Magnetization steps of spins 1/2 on a ring of 5 linked triangles

All 15 sites have spin s = 1/2. H = Σ J Sᵢ·Sⱼ over 20 bonds:
J = 2 on 1–2, 2–3, 4–5, 5–6, 7–8, 8–9, 10–11, 11–12, 13–14, 14–15
J = 1 on 1–3, 1–15, 3–4, 4–6, 6–7, 7–9, 9–10, 10–12, 12–13, 13–15
Bound the lowest energy E(S) of each total spin. With M the total Sᶻ, which M are provably the ground state's in H − hM?

Bounds on E(S) are rounded outwards (lower ones down, upper ones up), and the largest ε is rounded up. Gaps, steps and percentages come from the printed numbers.

The polarized state has E(15/2) = 10×0.5 + 10×0.25 = 7.5. A magnon Σ uᵢS⁻ᵢ lowers this by ε if εuᵢ = Σⱼ J sⱼ(uᵢ − uⱼ). Here Σⱼ J sⱼ is 2 on every site, which leads to ε(ε − 3)²(ε⁶ − 12ε⁵ + (221/4)ε⁴ − (241/2)ε³ + (1961/16)ε² − (95/2)ε + 5)² = 0. The largest ε is just under 3.3997 (2-fold). Magnons are bosons whose hard cores and SᶻSᶻ repulsion (J > 0) only raise the energy, so E(15/2 − k) ≥ 7.5 − 3.3997k, and ε is the saturation field.

For S = 5/2, split H − 2M into solvable pieces, whose minima add up to a lower bound. S(A) sums the spins on the sites A, and a ⊗ b → c gives the sizes of two spins and of their sum. M′ is a piece's own M:
  S₁·S₂ − M′ is least at 1/2 ⊗ 1/2 → 0: −0.75 − 1×0 = −0.75; likewise S₂·S₃, S₄·S₅, S₅·S₆, S₇·S₈, S₈·S₉, S₁₀·S₁₁, S₁₁·S₁₂, S₁₃·S₁₄ and S₁₄·S₁₅
  S₁·S₁₅ − M′ is least at 1/2 ⊗ 1/2 → 0: −0.75 − 1×0 = −0.75; likewise S₃·S₄, S₆·S₇, S₉·S₁₀ and S₁₂·S₁₃
  0.5 S(1,2,3)² is least at spin 1/2: 0.5×0.75 = 0.375; likewise S(4,5,6)², S(7,8,9)², S(10,11,12)² and S(13,14,15)²
Bonds in several pieces get their full J: 2×1 = 2 on 1–2 (and bonds equivalent by symmetry). The pieces' fields total 2×1 = 2 on every site. Subtract the squares' s(s+1) terms, 5.625. The sum is −10×0.75 − 5×0.75 + 5×0.375 − 5.625 = −15, so at M = S, E(S) ≥ −15 + 2S.

A moment bound minimizes ⟨H⟩ requiring only ⟨O†O⟩ ≥ 0 for spin polynomials O of a given degree (at degree 3, scalars and vectors on connected sites), and that S² acts as S(S+1) in the moments used. From degree 2 it also uses two facts about a sector's lowest state: ⟨[H, Sᵢ·Sⱼ×Sₖ]⟩ = 0, and ⟨[O, [H, O]]⟩ ≥ 0 for O = Σ c Sᵢ·Sⱼ. At S = 5/2 the sizes are 14 (<0.1 s), 455 (1 s) and 768 (2 s) moments. Certified bounds on E(S), with the pieces retuned for each S:
S | multiplets | magnons ≥ | pieces ≥ | degree 1 ≥ | degree 2 ≥ | degree 3 ≥ | trial ≤
13/2 | 14 | 4.100 | 4.000 | −4.524 | 3.917 | 4.078 | 4.101
11/2 | 90 | 0.700 | 0.500 | −7.388 | 0.343 | 0.622 | 0.742
9/2 | 350 | −2.700 | −3.000 | −9.779 | −2.938 | −2.669 | −2.504
7/2 | 910 | −6.099 | −6.500 | −11.704 | −5.940 | −5.709 | −5.548
5/2 | 1638 | −9.499 | −10.000 | −13.177 | −8.538 | −8.447 | −8.425
3/2 | 2002 | −12.899 | −11.250 | −14.215 | −9.719 | −9.595 | −9.481
1/2 | 1430 | −16.298 | −11.250 | −14.831 | −10.242 | −10.200 | −10.148

Relative to the spectrum's width, about 7.5 + 10.148 = 17.648, the worst gaps to the trial energies are 35% for magnons (at S = 1/2), 10% for pieces (at S = 3/2), 49% for degree 1 (at S = 13/2), 2.5% for degree 2 (at S = 9/2) and 0.93% for degree 3 (at S = 9/2).

M = S is lowest wherever its trial energy − hS is below the lower bound − hS′ of every other spin S′. That proves these steps below saturation:
  M = 1/2 between h = 0 and −9.595 + 10.148 = 0.553
  M = 3/2 between h = −9.481 + 10.2 = 0.719 and −8.447 + 9.481 = 1.034
  M = 5/2 between h = −8.425 + 9.595 = 1.17 and −5.709 + 8.425 = 2.716
The widest of these, at 1/3 of the full M, spans 45% of the saturation field. The table leaves M = 7/2, 9/2, 11/2 and 13/2 undecided.